Slicing a valley into transverse oscillators

(a) A particle in two dimensions has H = −∇² + V with V = x⁴ − x + 36(y − x²)² (ħ²/2m = 1). E₀ is its lowest energy. Bound E₀ from below by solving for y at fixed x, and from above by a trial state.
(b) As in (a), with V = x⁴ − 3x + 36(y − x²)².
(c) As in (a), with V = x⁴ − 4x + 36(y − x²)².

Bounds are rounded outwards (lower ones down, upper ones up). Gaps and percentages come from the rounded numbers as printed.

(a) At fixed x the y oscillator has energy at least 6. So E₀ is at least the lowest level of a particle on the line, for which now V = x⁴ − x + 6. For real W(x), integrating ‖ψ′ + Wψ‖² by parts gives H = A†A + U, with A = d/dx + W and U = V + W′ − W². As A†A ≥ 0, E₀ ≥ inf U, and a number lies under U if the difference can be written with no negative term.

With W = ax, U = x⁴ − a²x² − x + a + 6, and inf U is largest near a = 0.794. For W = x,
  W′ = 1 and W² = x²
  U = x⁴ − x² − x + 7
  U − 95/16 = x⁴ − x² − x + 17/16 = (x² − 3/4)² + (1/2)(x − 1)² ≥ 0
so E₀ ≥ 95/16 > 5.93.

With W = bx + a, U = x⁴ − b²x² − (2ab + 1)x − a² + b + 6, and inf U is largest near a = −0.451 and b = 1.11. For W = x − 1/2,
  W′ = 1 and W² = x² − x + 1/4
  U = x⁴ − x² + 27/4
  U − 13/2 = x⁴ − x² + 1/4 = (x² − 1/2)² ≥ 0
so E₀ ≥ 13/2 = 6.5.

Upper bound, in the plane. Under ψ², let x and y − κx² be independent Gaussians with variances α and β, and means x₀ and 0. The Gaussian has ⟨H⟩ = 1/(4α) + 1/(4β) + κ²(x₀² + α)/β + x₀⁴ + 6x₀²α + 3α² − x₀ + 36β + (1 − κ)²(36x₀⁴ + 216x₀²α + 108α²), and α = 3/20, β = 1/10, κ = 3/5 and x₀ = 1/20 give E₀ ≤ 5/3 + 5/2 + 549/1000 + 3161/160000 + 18/5 + 100449/250000 < 8.74.

So 6.50 ≤ E₀ ≤ 8.74, a gap of 25% of the zero-point energy (8.94). Numerically (uncertified) E₀ ≈ 8.463. On the same scale the lower bounds 5.93 and 6.50 miss it by 28% and 22%, and the upper by 3.1%. The problem on the line has its level near 6.931, so slicing causes 78% of the best lower bound's miss.

(b) At fixed x the y oscillator has energy at least 6. So E₀ is at least the lowest level of a particle on the line, for which now V = x⁴ − 3x + 6.

With W = ax², U = (1 − a²)x⁴ + (2a − 3)x + 6, and inf U is largest near a = 0.851. For W = x²/2,
  W′ = x and W² = x⁴/4
  U = 3x⁴/4 − 2x + 6
  U − 14/3 = 3x⁴/4 − 2x + 4/3 = (3/4)(x² − 4/5)² + (6/5)(x − 5/6)² + 1/50 ≥ 0
so E₀ ≥ 14/3 > 4.66.

With W = bx² + a, U = (1 − b²)x⁴ − 2abx² + (2b − 3)x + 6 − a², and inf U is largest near a = −0.397 and b = 1.00. For W = x² − 1/2,
  W′ = 2x and W² = x⁴ − x² + 1/4
  U = x² − x + 23/4
  U − 11/2 = x² − x + 1/4 = (x − 1/2)² ≥ 0
so E₀ ≥ 11/2 = 5.5.

With W = kx² + bx + a, U = (1 − k²)x⁴ − 2bkx³ − (2ak + b²)x² + (−2ab + 2k − 3)x − a² + b + 6, and inf U is largest near a = −0.945, b = 0.795 and k = 0.720. For W = x²/2 + x − 1,
  W′ = x + 1 and W² = x⁴/4 + x³ − 2x + 1
  U = 3x⁴/4 − x³ + 6
  U − 23/4 = 3x⁴/4 − x³ + 1/4 = (x − 1)²[(1/4)(x + 1)² + x²/2] ≥ 0
so E₀ ≥ 23/4 = 5.75.

Upper bound, in the plane. The Gaussian has ⟨H⟩ = 1/(4α) + 1/(4β) + κ²(x₀² + α)/β + x₀⁴ + 6x₀²α + 3α² − 3x₀ + 36β + (1 − κ)²(36x₀⁴ + 216x₀²α + 108α²), and α = 3/20, β = 1/10, κ = 3/5 and x₀ = 3/20 give E₀ ≤ 5/3 + 5/2 + 621/1000 − 57879/160000 + 18/5 + 127089/250000 < 8.54.

So 5.75 ≤ E₀ ≤ 8.54, a gap of 27% of the zero-point energy (10.2). Numerically (uncertified) E₀ ≈ 8.201. On the same scale the lower bounds 4.66, 5.50 and 5.75 miss it by 35%, 26% and 24%, and the upper by 3.3%. The problem on the line has its level near 6.000, so slicing causes 90% of the best lower bound's miss.

(c) At fixed x the y oscillator has energy at least 6. So E₀ is at least the lowest level of a particle on the line, for which now V = x⁴ − 4x + 6.

With W = ax², U = (1 − a²)x⁴ + (2a − 4)x + 6, and inf U is largest near a = 0.732. For W = x²/2,
  W′ = x and W² = x⁴/4
  U = 3x⁴/4 − 3x + 6
  U − 15/4 = 3x⁴/4 − 3x + 9/4 = (x − 1)²[(3/4)(x + 1)² + 3/2] ≥ 0
so E₀ ≥ 15/4 = 3.75.

With W = bx² + a, U = (1 − b²)x⁴ − 2abx² + (2b − 4)x + 6 − a², and inf U is largest near a = −0.630 and b = 1.00. For W = x² − 1,
  W′ = 2x and W² = x⁴ − 2x² + 1
  U = 2x² − 2x + 5
  U − 9/2 = 2x² − 2x + 1/2 = 2(x − 1/2)² ≥ 0
so E₀ ≥ 9/2 = 4.5.

With W = kx² + bx + a, U = (1 − k²)x⁴ − 2bkx³ − (2ak + b²)x² + (−2ab + 2k − 4)x − a² + b + 6, and inf U is largest near a = −1.25, b = 0.830 and k = 0.762. For W = 2x²/3 + x − 4/3,
  W′ = 4x/3 + 1 and W² = 4x⁴/9 + 4x³/3 − 7x²/9 − 8x/3 + 16/9
  U = 5x⁴/9 − 4x³/3 + 7x²/9 + 47/9
  U − 31/6 = 5x⁴/9 − 4x³/3 + 7x²/9 + 1/18 = (5/9)(x² − 6x/5 − 1/20)² + (1/30)(x − 1)² + 1/48 ≥ 0
so E₀ ≥ 31/6 > 5.16.

Upper bound, in the plane. The Gaussian has ⟨H⟩ = 1/(4α) + 1/(4β) + κ²(x₀² + α)/β + x₀⁴ + 6x₀²α + 3α² − 4x₀ + 36β + (1 − κ)²(36x₀⁴ + 216x₀²α + 108α²), and α = 1/8, β = 3/32, κ = 5/8 and x₀ = 3/16 give E₀ ≤ 2 + 8/3 + 1025/1536 − 44271/65536 + 27/8 + 395361/1048576 < 8.42.

So 5.16 ≤ E₀ ≤ 8.42, a gap of 30% of the zero-point energy (11.0). Numerically (uncertified) E₀ ≈ 7.970. On the same scale the lower bounds 3.75, 4.50 and 5.16 miss it by 38%, 32% and 26%, and the upper by 4.1%. The problem on the line has its level near 5.287, so slicing causes 95% of the best lower bound's miss.